Lower bounds from spin-reflection positivity for a 15-site piece of the square lattice in the attractive Hubbard model

The sites, with one orbital each, lie on a square grid:

     1   2   3   4
 5   6       7   8   9
10  11  12  13  14  15

The 19 nearest-neighbour bonds are 1–2–3–4, 5–6, 7–8–9, 10–11–12–13–14–15, 1–6, 3–7, 4–8, 5–10, 6–11, 7–13, 8–14 and 9–15. The Hamiltonian is H = −Σ tᵢⱼhᵢⱼ + U Σ nᵢ↑nᵢ↓, where hᵢⱼ = Σσ (c†ᵢσ cⱼσ + h.c.) hops along a bond. The hopping tᵢⱼ is −0.2 on the diagonals 1–5, 2–6, 2–7, 3–8, 4–7, 4–9, 5–11, 6–10, 6–12, 7–12, 7–14, 8–13, 8–15 and 9–14, and 1 on the other bonds, with U = −3.

E(N) is the lowest energy of this finite lattice model with N electrons. We certify E(4) and its even neighbours.

Bounds are rounded outwards (lower ones down, upper ones up), unless marked ≈. Differences and percentages come from the printed numbers, and errors marked < are rounded up.

Every multiplet of 4 electrons has a state with two of each spin. Its amplitudes form a 105×105 matrix W, indexed by the up and down occupations a and b. H acts as L(W) = TW + WT + D∘W, where T is the one-body operator for two spinless fermions, ∘ multiplies entries and D(a, b) = −3a·b. So D is minus a Gram matrix.

Replacing a Hermitian W by |W| can't raise that term and changes no other, so some lowest state has W₀ ⪰ 0 (Lieb). If W ≻ 0 and L(W) ⪰ eW, then E(4) tr(W₀W) = tr(W₀L(W)) ≥ e tr(W₀W). This matrix form of Barta's bound needs only 105×105 factorizations for 11,025 amplitudes. The one-electron levels are −2.370, −2.013, −1.722, −1.360, −1.109, −0.663, −0.533, −0.392, 0.055, 0.313, 0.938, 1.377, 1.754, 2.557 and 3.168. W = 1 has L(W) = 2T − 6, so the lowest two give e ≈ 2×(−4.383) − 6 = −14.766. The best determinant found gives −10.11210 and a converged Lanczos vector −10.82293. Errors below are measured from the latter, as shares of the correlation energy between the two, 0.71083.

The matrix exp(−βT) is a number-projected BCS state, and multiplying its entries by exp(−gD), a Gutzwiller factor, keeps it positive. With tr W² = 1 and δ = 10⁻⁷ added to the diagonal, the largest e and the Rayleigh quotient bracket E(4) (a dash is below −100):

β | g = 0 | g = 0.05 | g = 0.1 | g = 0.2 | g = 0.3
0.3 | [−12.3, −9.4] | [−12.5, −9.2] | [−12.7, −8.9] | [−13.1, −8.4] | [−13.5, −7.8]
0.5 | [−23, −10.10] | [−11.74, −10.01] | [−12.0, −9.83] | [−12.4, −9.2] | [−12.8, −8.6]
0.7 | [−68, −10.27] | [−17.5, −10.32] | [−11.49, −10.25] | [−12.0, −9.84] | [−12.4, −9.2]
1.5 | [–, −10.16] | [−33, −10.41] | [−16.5, −10.57] | [−11.54, −10.55] | [−11.51, −10.14]
3 | [–, −9.95] | [−41, −10.21] | [−23, −10.42] | [−15.7, −10.60] | [−13.5, −10.40]
10 | [–, −9.84] | [−53, −10.09] | [−33, −10.30] | [−23, −10.52] | [−18.8, −10.41]

The best lower bound here, at β = 0.7 and g = 0.1, errs by 94%, and the best upper bound, at β = 3 and g = 0.2, by 31%. The latter state's own lower bound is worse than that of W = 1. Lanczos vectors grown from W = 1 needn't be positive, so δ is tuned for their lower bounds.

steps | least eigenvalue of W | δ | E(4) ≥ | error | E(4) ≤ | error
4 | −0.03 | 0.1 | −12.13 | 184% | −10.185 | 90%
8 | −0.002 | 0.1 | −11.77 | 133% | −10.707 | 16%
12 | −0.009 | 0.1 | −12.75 | 271% | −10.792 | 4.4%
16 | −0.001 | 0.01 | −12.29 | 206% | −10.8177 | 0.74%
24 | 10⁻⁴ | 3×10⁻⁴ | −10.99 | 24% | −10.82290 | 0.0042%
32 | 10⁻⁴ | 3×10⁻⁵ | −10.8330 | 1.4% | −10.82293 | <0.002%

After 90 Lanczos steps, W's eigenvalues begin 0.841, 0.271, 0.210, 0.205 and 0.185. With δ = 10⁻⁷ it proves −10.82295 ≤ E(4) ≤ −10.82293, in 0.07 s. Other sectors go the same way.

N | size of W | free electrons | E(N) ≥ | E(N) ≤ | E(N) − E(N − 2)
2 | 15 | −4.740 | −5.6211 | −5.6210 | –
4 | 105 | −8.766 | −10.8230 | −10.8229 | [−5.2020, −5.2018]
6 | 455 | −12.210 | −15.7049 | −15.7048 | [−4.8820, −4.8818]
8 | 1365 | −14.930 | −20.2929 | −20.2928 | [−4.5881, −4.5879]

So at N = 4 the next pair costs 0.3198 to 0.3202 more than the last, against 0.582 for free electrons.